Ternary alloy on the kagome lattice: how to share the energy among clusters

The infinite kagome lattice consists of the integer points (x, y) with x and y not both even, with metric R² = x² + xy + y². Each site holds an atom X, Y or Z. An X or Y has the energy −μ, and a pair of them has V, labelled by its symmetry class and species. Z has no energy.

class | R² | example | pairs per site
1 | 1 | (1,0) to (0,1) | 2
3 | 4 | (0,1) to (2,1), a site at its midpoint | 2

Bound the ground-state energy per site, E₀, for (V₁_XX, V₁_YY, V₁_XY, V₃_XX, V₃_YY, V₃_XY, μ_X, μ_Y) = (5, 5, 1, −1, −1, 1, 9, 3), (4, 2, 4, 3, 1, −1, 11, 9) and (6, 5, −2, 1, 1, −1, 1, 2).

With θ and P the fractions of sites and of ordered pairs that hold those species, the energy per site is E = 2V₁_XX P₁_XX + 2V₁_YY P₁_YY + 4V₁_XY P₁_XY + 2V₃_XX P₃_XX + 2V₃_YY P₃_YY + 4V₃_XY P₃_XY − μ_X θ_X − μ_Y θ_Y. If a cluster's energy ε averages to E over its symmetry images, then E₀ ≥ min ε. Equal shares divide each coefficient by the number of such terms in the cluster. Optimized shares, from a linear program, move weight between terms that are congruent under the lattice's symmetries. Consistent marginals also allow differences of congruent products that are not in H, which average to zero too. Every bound is checked exactly on all states. The clusters need not be nested, and a site's letter also stands for its value.

sites | cluster | terms in θ_X, θ_Y, P₁_XX, P₁_YY, P₁_XY, P₃_XX, P₃_YY, P₃_XY | states up to symmetry
4 | a (1,0), b (0,1), c (2,1), d (1,2) | 4, 4, 2, 2, 4, 2, 2, 4 | 27
5 | a (1,0), b (0,1), c (1,1), d (2,1), e (1,2) | 5, 5, 6, 6, 12, 2, 2, 4 | 81
7 | a (1,0), b (3,0), c (0,1), d (1,1), e (2,1), f (3,1), g (1,2) | 7, 7, 9, 9, 18, 4, 4, 8 | 1134

The 4-site cluster can be checked by hand. The table below lists its states up to symmetry, with their sums of the terms in θ_X, θ_Y, P₁_XX, P₁_YY, P₁_XY, P₃_XX, P₃_YY, P₃_XY, and their energies.
For (5, 5, 1, −1, −1, 1, 9, 3), equal shares for (θ_X, θ_Y, P₁_XX, P₁_YY, P₁_XY, P₃_XX, P₃_YY, P₃_XY) are (−9/4, −3/4, 5, 5, 1, −1, −1, 1), which gives ε₁ ≥ −6.
For (4, 2, 4, 3, 1, −1, 11, 9), equal shares are (−11/4, −9/4, 4, 2, 4, 3, 1, −1), which gives ε₂ ≥ −25/4.
For (6, 5, −2, 1, 1, −1, 1, 2), equal shares are (−1/4, −1/2, 6, 5, −2, 1, 1, −1), which gives ε₃ ≥ −15/2.

abcd | sums of its terms | 4ε₁ | 4ε₂ | 4ε₃
ZZZZ | 0, 0, 0, 0, 0, 0, 0, 0 | 0 | 0 | 0
ZZZX | 1, 0, 0, 0, 0, 0, 0, 0 | −9 | −11 | −1
ZZZY | 0, 1, 0, 0, 0, 0, 0, 0 | −3 | −9 | −2
ZZXX | 2, 0, 1, 0, 0, 0, 0, 0 | 2 | −6 | 22
ZZXY | 1, 1, 0, 0, 1, 0, 0, 0 | −8 | −4 | −11
ZZYY | 0, 2, 0, 1, 0, 0, 0, 0 | 14 | −10 | 16
ZXZX | 2, 0, 0, 0, 0, 0, 0, 0 | −18 | −22 | −2
ZXZY | 1, 1, 0, 0, 0, 0, 0, 0 | −12 | −20 | −3
ZXXZ | 2, 0, 0, 0, 0, 1, 0, 0 | −22 | −10 | 2
ZXXX | 3, 0, 1, 0, 0, 1, 0, 0 | −11 | −5 | 25
ZXXY | 2, 1, 0, 0, 1, 1, 0, 0 | −21 | −3 | −8
ZXYZ | 1, 1, 0, 0, 0, 0, 0, 1 | −8 | −24 | −7
ZXYX | 2, 1, 0, 0, 1, 0, 0, 1 | −13 | −19 | −16
ZXYY | 1, 2, 0, 1, 0, 0, 0, 1 | 9 | −25 | 11
ZYZY | 0, 2, 0, 0, 0, 0, 0, 0 | −6 | −18 | −4
ZYXX | 2, 1, 1, 0, 0, 0, 0, 1 | 3 | −19 | 16
ZYXY | 1, 2, 0, 0, 1, 0, 0, 1 | −7 | −17 | −17
ZYYZ | 0, 2, 0, 0, 0, 0, 1, 0 | −10 | −14 | 0
ZYYX | 1, 2, 0, 0, 1, 0, 1, 0 | −15 | −9 | −9
ZYYY | 0, 3, 0, 1, 0, 0, 1, 0 | 7 | −15 | 18
XXXX | 4, 0, 2, 0, 0, 2, 0, 0 | −4 | 12 | 52
XXXY | 3, 1, 1, 0, 1, 1, 0, 1 | −6 | −2 | 11
XXYY | 2, 2, 1, 1, 0, 0, 0, 2 | 24 | −24 | 30
XYXY | 2, 2, 0, 0, 2, 0, 0, 2 | −8 | −16 | −30
XYYX | 2, 2, 0, 0, 2, 1, 1, 0 | −24 | 8 | −14
XYYY | 1, 3, 0, 1, 1, 0, 1, 1 | 6 | −14 | 5
YYYY | 0, 4, 0, 2, 0, 0, 2, 0 | 20 | −12 | 40

For (5, 5, 1, −1, −1, 1, 9, 3), take species Y at (1,0); species X at (0,1); otherwise species Z, with periods (2,0), (0,2) (3-site cell). Its moments (θ_X, θ_Y, P₁_XX, P₁_YY, P₁_XY, P₃_XX, P₃_YY, P₃_XY) are (1/3, 1/3, 0, 0, 1/6, 1/3, 1/3, 0), so E₀ ≤ −14/3. The table gives a lowest state of each cluster under equal shares, and its lower bounds. Gaps, in brackets, are relative to the ordering energy (a uniformly random configuration’s energy minus this one’s), −4/3 + 14/3 = 10/3. Consistent marginals gain nothing over optimized shares on these clusters. An entry “same” repeats the bound to its left.

sites | lowest state | equal | optimized
4 | XYYX | −6 (40%) | same
5 | XYZYX | −92/15 (44%) | −14/3
7 | XXZYZYX | −233/42 (26%) | −14/3

So E₀ = −14/3. On 5 sites equal shares pick XYZYX, which, averaged over the cluster's symmetries, gives ⟨aʸcˣ⟩ = 0 but ⟨aʸbˣ⟩ = 1/2 (aˣ is 1 if a holds X, and otherwise 0), although these are congruent.

For (4, 2, 4, 3, 1, −1, 11, 9), take species Y at (0,1), (1,1), (0,3), (3,3); species X at (2,1), (3,1), (1,3), (2,3); otherwise species Z, with periods (4,0), (0,4) (12-site 2×2 cell). Its moments are (1/3, 1/3, 1/12, 1/12, 1/12, 0, 0, 1/3), so E₀ ≤ −17/3. Gaps, in brackets, are relative to the ordering energy, −28/9 + 17/3 = 23/9. Consistent marginals gain nothing over optimized shares on these clusters.

sites | lowest state | equal | optimized
4 | ZXYY | −25/4 (23%) | same
5 | XXZYY | −8 (91%) | −17/3
7 | YYYZZYX | −430/63 (45%) | −17/3

So E₀ = −17/3. On 5 sites equal shares pick XXZYY, which gives ⟨cˣ⟩ = 0 but ⟨aˣ⟩ = 1/2.

For (6, 5, −2, 1, 1, −1, 1, 2), take species Y where x − y ≡ 0 mod 3; species X for 1; otherwise species Z (9-site √3×√3 cell). Its moments are (1/3, 1/3, 0, 0, 1/6, 0, 0, 1/6), so E₀ ≤ −3. Gaps, in brackets, are relative to the ordering energy, 5/9 + 3 = 32/9. Consistent marginals gain nothing over optimized shares on these clusters.

sites | lowest state | equal | optimized
4 | XYXY | −15/2 (127%) | same
5 | XYZXY | −68/15 (43%) | −3
7 | ZXYXZYY | −73/21 (13%) | −3

So E₀ = −3. On 5 sites equal shares pick XYZXY, which gives ⟨aˣcʸ⟩ = 0 but ⟨aʸbˣ⟩ = 1/2.

The linear programs for the two largest clusters took 0.08 s on 5 sites and 0.5 s on 7 sites.